Density inequalities against level counting for Pm

In atomic units and in the continuum, 61 electrons around a fixed charge 61 have H = Σ (pᵢ²/2 − 61/rᵢ) + Σ 1/rᵢⱼ, with 1830 pairs. Bound the lowest energy E.

Final and intermediate bounds are rounded outwards (lower ones down, upper ones up) unless marked ≈, with the constant K rounded down. Gaps come from the printed bounds.

1. No repulsion. The kinetic energy at density ρ is at least K∫ρ^(5/3) (Lieb–Thirring), with K = 2.23 (Frank, Hundertmark, Jex and Nam), and Kρ^(5/3) − Wρ ≥ −cW₊^(5/2) with c = 0.4(0.6/K)^(3/2). Here c ≤ 0.0559. Write 61/r = W + 61/0.5, so that W > 0 only for r < 0.5 and ∫W₊^(5/2) = (5π²/4)·61^(5/2)·√0.5 ≤ 253600. Then E ≥ −0.0559·253600 − 61·61/0.5 ≥ −21620.

2. Screening. By Lieb and Oxford, Σ 1/rᵢⱼ averages at least the Hartree energy D less 1.68∫ρ^(4/3). Since 1.68ρ^(4/3) ≤ 0.08ρ^(5/3) + 0.84²ρ/0.08, that costs 0.84²·61/0.08 ≤ 538.1 and leaves K = 2.15, with c ≤ 0.0590. By convexity D ≥ ∫ρu/r − ½∫u′²dr for any u(r) with u(0) = 0.
Take u = 61 − 61(1 − x)² for x = r/0.46 below 1, and u = 61 beyond. Then (61 − u)/r = W, with W = 61(1 − x)²/r inside and W = 0 outside.
½∫u′²dr = (61²·4/3)/0.92 ≤ 5393 and ∫W₊^(5/2) = 4π·(512/693)·61^(5/2)·√0.46 ≤ 183000, so
E ≥ −0.0590·183000 − 5393 − 538.1 ≥ −16730.
With u = 61 − 61/(1 + 3.4r)² the potential left over has rW = 61/(1 + 3.4r)².
½∫u′²dr = 2·61²·3.4/5 ≤ 5061 and ∫W₊^(5/2) = (35π²/32)·61^(5/2)/√3.4 ≤ 170200, so
E ≥ −0.0590·170200 − 5061 − 538.1 ≥ −15650.

3. Counting levels instead. Without repulsion the electrons fill the shells −3721/(2n²) as 2, 8, 18, 32, 1, and E ≥ −(3721/2)·(2 + 8/4 + 18/9 + 32/16 + 1/25) ≥ −14960.

4. A trial state. For this bound, take the filling 1s² 2p⁶ 2s² 3d¹⁰ 3s² 3p⁶ 4f¹⁴ 4s² 4p⁶ 4d¹⁰ 5s¹, which needn't be the atom's own. Average over determinants and drop exchange. By Newton's theorem each pair repels by at most ⟨1/r⟩ of its later member, so each subshell sees a point charge Z* and can be hydrogenic. Within a nodeless one there is a further factor 1 − C(4n, 2n)/16ⁿ, at most 5/8 for 1s, 0.73 for 2p, 0.78 for 3d and 0.81 for 4f. Some combination of hydrogenic 1s, 2s, 3s, 4s and 5s is orthogonal to the 1s, 2s, 3s and 4s already chosen, and serves as 5s with energy at most −Z*²/50; likewise for 2s, 3s, 3p, 4s, 4p and 4d.
1s²: Z* = 61 − 5/16 = 60.6875, energy −2·60.6875²/2 ≤ −3682
2p⁶: Z* = 61 − 2 − 2.5·0.73 = 57.175, energy −6·57.175²/8 ≤ −2451
2s²: Z* = 61 − 8 − 0.5 = 52.5, energy −2·52.5²/8 ≤ −689
3d¹⁰: Z* = 61 − 10 − 4.5·0.78 = 47.49, energy −10·47.49²/18 ≤ −1252
3s²: Z* = 61 − 20 − 0.5 = 40.5, energy −2·40.5²/18 ≤ −182
3p⁶: Z* = 61 − 22 − 2.5 = 36.5, energy −6·36.5²/18 ≤ −444
4f¹⁴: Z* = 61 − 28 − 6.5·0.81 = 27.735, energy −14·27.735²/32 ≤ −336
4s²: Z* = 61 − 42 − 0.5 = 18.5, energy −2·18.5²/32 ≤ −21
4p⁶: Z* = 61 − 44 − 2.5 = 14.5, energy −6·14.5²/32 ≤ −39
4d¹⁰: Z* = 61 − 50 − 4.5 = 6.5, energy −10·6.5²/32 ≤ −13
5s¹: Z* = 61 − 60 = 1, energy −1²/50 = −0.02
The sum is −9109.02, and rounding up, E ≤ −9100.

Result: −14960 ≤ E ≤ −9100. Relative to the trial state's total binding, 9100, the gaps are 138% (Lieb–Thirring), 83.8% (quadratic screening), 72.0% (algebraic screening) and 64.4% (bare shells). A numerical mean field gives −9650 (uncertified), 5310 above the lower bound and 550 below the upper. Steps 1 and 3 bound the same operator, and step 1 is 6660 lower. With its radius retuned it scales as 1/K, so the semiclassical K = 2.871 would give −21620·2.23/2.871 ≈ −16800. Screening wins back 5970, which is less than that loss of 6660.

Second case. Density inequalities against level counting for Po²³⁺. 61 electrons around a fixed charge 84 have H = Σ (pᵢ²/2 − 84/rᵢ) + Σ 1/rᵢⱼ, with 1830 pairs.

1. No repulsion. Here c ≤ 0.0559. Write 84/r = W + 84/0.38, so that W > 0 only for r < 0.38 and ∫W₊^(5/2) = (5π²/4)·84^(5/2)·√0.38 ≤ 491900. Then E ≥ −0.0559·491900 − 61·84/0.38 ≥ −40990.

2. Screening. By Lieb and Oxford, Σ 1/rᵢⱼ averages at least the Hartree energy D less 1.68∫ρ^(4/3). Since 1.68ρ^(4/3) ≤ 0.05ρ^(5/3) + 0.84²ρ/0.05, that costs 0.84²·61/0.05 ≤ 860.9 and leaves K = 2.18, with c ≤ 0.0578. By convexity D ≥ ∫ρu/r − ½∫u′²dr for any u(r) with u(0) = 0.
Take u = 84 − 23x − 84(1 − x)² for x = r/0.4 below 1, and u = 61 beyond. Then (84 − u)/r = W + 23/0.4, with W = 84(1 − x)²/r inside and W ≤ 0 outside.
½∫u′²dr = (84²·4/3 − 2·23·84 + 23²)/0.8 ≤ 7592 and ∫W₊^(5/2) = 4π·(512/693)·84^(5/2)·√0.4 ≤ 379800, so
E ≥ −0.0578·379800 − 7592 − 61·23/0.4 − 860.9 ≥ −33920.
Take u = 84 − 23x − 84(1 − x)⁴ for x = r/0.72 below 1, and u = 61 beyond. Then (84 − u)/r = W + 23/0.72, with W = 84(1 − x)⁴/r inside and W ≤ 0 outside.
½∫u′²dr = (84²·16/7 − 2·23·84 + 23²)/1.44 ≤ 8885 and ∫W₊^(5/2) = 4π·(524288/969969)·84^(5/2)·√0.72 ≤ 372800, so
E ≥ −0.0578·372800 − 8885 − 61·23/0.72 − 860.9 ≥ −33250.

3. Counting levels instead. Without repulsion the electrons fill the shells −3528/n² as 2, 8, 18, 32, 1, and E ≥ −3528·(2 + 8/4 + 18/9 + 32/16 + 1/25) ≥ −28370.

4. A trial state.
1s²: Z* = 84 − 5/16 = 83.6875, energy −2·83.6875²/2 ≤ −7003
2p⁶: Z* = 84 − 2 − 2.5·0.73 = 80.175, energy −6·80.175²/8 ≤ −4821
2s²: Z* = 84 − 8 − 0.5 = 75.5, energy −2·75.5²/8 ≤ −1425
3d¹⁰: Z* = 84 − 10 − 4.5·0.78 = 70.49, energy −10·70.49²/18 ≤ −2760
3s²: Z* = 84 − 20 − 0.5 = 63.5, energy −2·63.5²/18 ≤ −448
3p⁶: Z* = 84 − 22 − 2.5 = 59.5, energy −6·59.5²/18 ≤ −1180
4f¹⁴: Z* = 84 − 28 − 6.5·0.81 = 50.735, energy −14·50.735²/32 ≤ −1126
4s²: Z* = 84 − 42 − 0.5 = 41.5, energy −2·41.5²/32 ≤ −107
4p⁶: Z* = 84 − 44 − 2.5 = 37.5, energy −6·37.5²/32 ≤ −263
4d¹⁰: Z* = 84 − 50 − 4.5 = 29.5, energy −10·29.5²/32 ≤ −271
5s¹: Z* = 84 − 60 = 24, energy −24²/50 ≤ −11
The sum is −19415, and rounding up, E ≤ −19410.

Result: −28370 ≤ E ≤ −19410. Relative to the trial state's total binding, 19410, the gaps are 111% (Lieb–Thirring), 74.8% (quadratic screening), 71.3% (quartic screening) and 46.2% (bare shells). A numerical mean field gives −20470 (uncertified). Steps 1 and 3 bound the same operator, and step 1 is 12620 lower. With its radius retuned it scales as 1/K, so the semiclassical K = 2.871 would give −40990·2.23/2.871 ≈ −31800. Screening wins back 7740, which is less than that loss of 12620.